Barta's bound for the XXZ model on a 7-site fragment of the face-centred cubic lattice

For 7 spins 1/2, H = Σ (−SᵢˣSⱼˣ − SᵢʸSⱼʸ + 2 SᵢᶻSⱼᶻ) over 13 bonds: 1–2, 1–3, 1–4, 1–5, 1–6, 2–4, 2–6, 3–5, 3–6, 3–7, 4–6, 5–6, 5–7. Bound the lowest energy E with total Sᶻ = 1/2, and the step from E to the lowest energy with Sᶻ = 3/2.

Bounds are rounded outwards (lower ones down, upper ones up) unless marked “about”, and the stars' minima are rounded down. Errors and the step's range come from the printed bounds.

Every exchange element is −1/2, though the graph has odd loops, so E ≥ min Hψ/ψ for any ψ > 0 on the 35 configurations with 3 spins down. If a counts antiparallel bonds, ψ = 1 has Hψ/ψ = 6.5 − 1.5a. As a is at most 10 and averages 13×2×3×4/(7×6) = 52/7, −8.5 ≤ E ≤ −4.642.

Take ψ = tᵃ with t = 1.41. Exchanging an antiparallel bond's spins adds −½t^(the change in a) to the diagonal energy. The worst configuration at each a:
a | configurations | down spins of the worst | Hψ/ψ
10 | 1 | {1,6,7} | −3.5 − ½(6t⁻² + 4t⁻³) ≥ −5.723
9 | 2 | {2,3,5} | −2.5 − ½(1 + 4t⁻¹ + 4t⁻²) ≥ −5.425
8 | 16 | {1,3,6} | −1.5 − ½(t² + 5 + 2t⁻¹) ≥ −5.704
7 | 12 | {1,3,5} | −0.5 − ½(2t² + 2t + 3) ≥ −5.399
6 | 1 | {2,4,7} | 0.5 − ½(6t²) ≥ −5.465
5 | 2 | {1,2,4} | 1.5 − ½(2t³ + 2t² + 1) ≥ −3.792
4 | 1 | {3,5,7} | 2.5 − ½(4t³) ≥ −3.107
So E ≥ −5.723. Raising t worsens the row a = 8, and lowering it a = 10. Numerically, those values of a hold 54% and 18% of the true state's weight.

For comparison, a star of d bonds with Sᶻ = m has its lowest level at −Δ/4 − ½√((d+1)²/4 + (Δ² − 1)m²) if |m| ≤ (d − 1)/2, where Δ = 2 is the zz coupling. Its polarized states, at Δd/4, lie higher. H is half the sum of the stars of 2, 3, 4 and 5 bonds around every site, with the minima −0.5 − ½√(1.5² + 3×0.5²), −0.5 − ½√(2² + 3×1²), −0.5 − ½√(2.5² + 3×1.5²) and −0.5 − ½√(3² + 3×2²), so E ≥ ½(−1.367 − 2×1.823 − 2×2.303 − 2×2.792) = −7.6015.

The eigenvector certifies −5.38153 ≤ E ≤ −5.38152. Barta's and Rayleigh's bounds, each optimized, with parameters counted after symmetry and errors relative to that upper end:
  tᵃ (1 parameter): −5.708 (6.1%) and −5.344 (0.70%)
  a factor per bond and site (8 parameters): −5.512 (2.4%) and −5.3792 (0.043%)
  + pairs at distance 2 (8 parameters): −5.512 (2.4%) and −5.3792 (0.043%)
  + all pairs (8 parameters): −5.512 (2.4%) and −5.3792 (0.043%)
Rayleigh's best t is about 1.533, and at its unrounded value Barta's bound is about −6.5.

With 2 spins down, such functions give [−3.5819, −3.58189]. So by them alone the step lies between −3.5819 + 5.3792 = 1.7973 and −3.58189 + 5.512 = 1.93011. That sector's eigenvector certifies [−3.58190, −3.58189], and the two eigenvectors narrow the difference to [1.79962, 1.79964].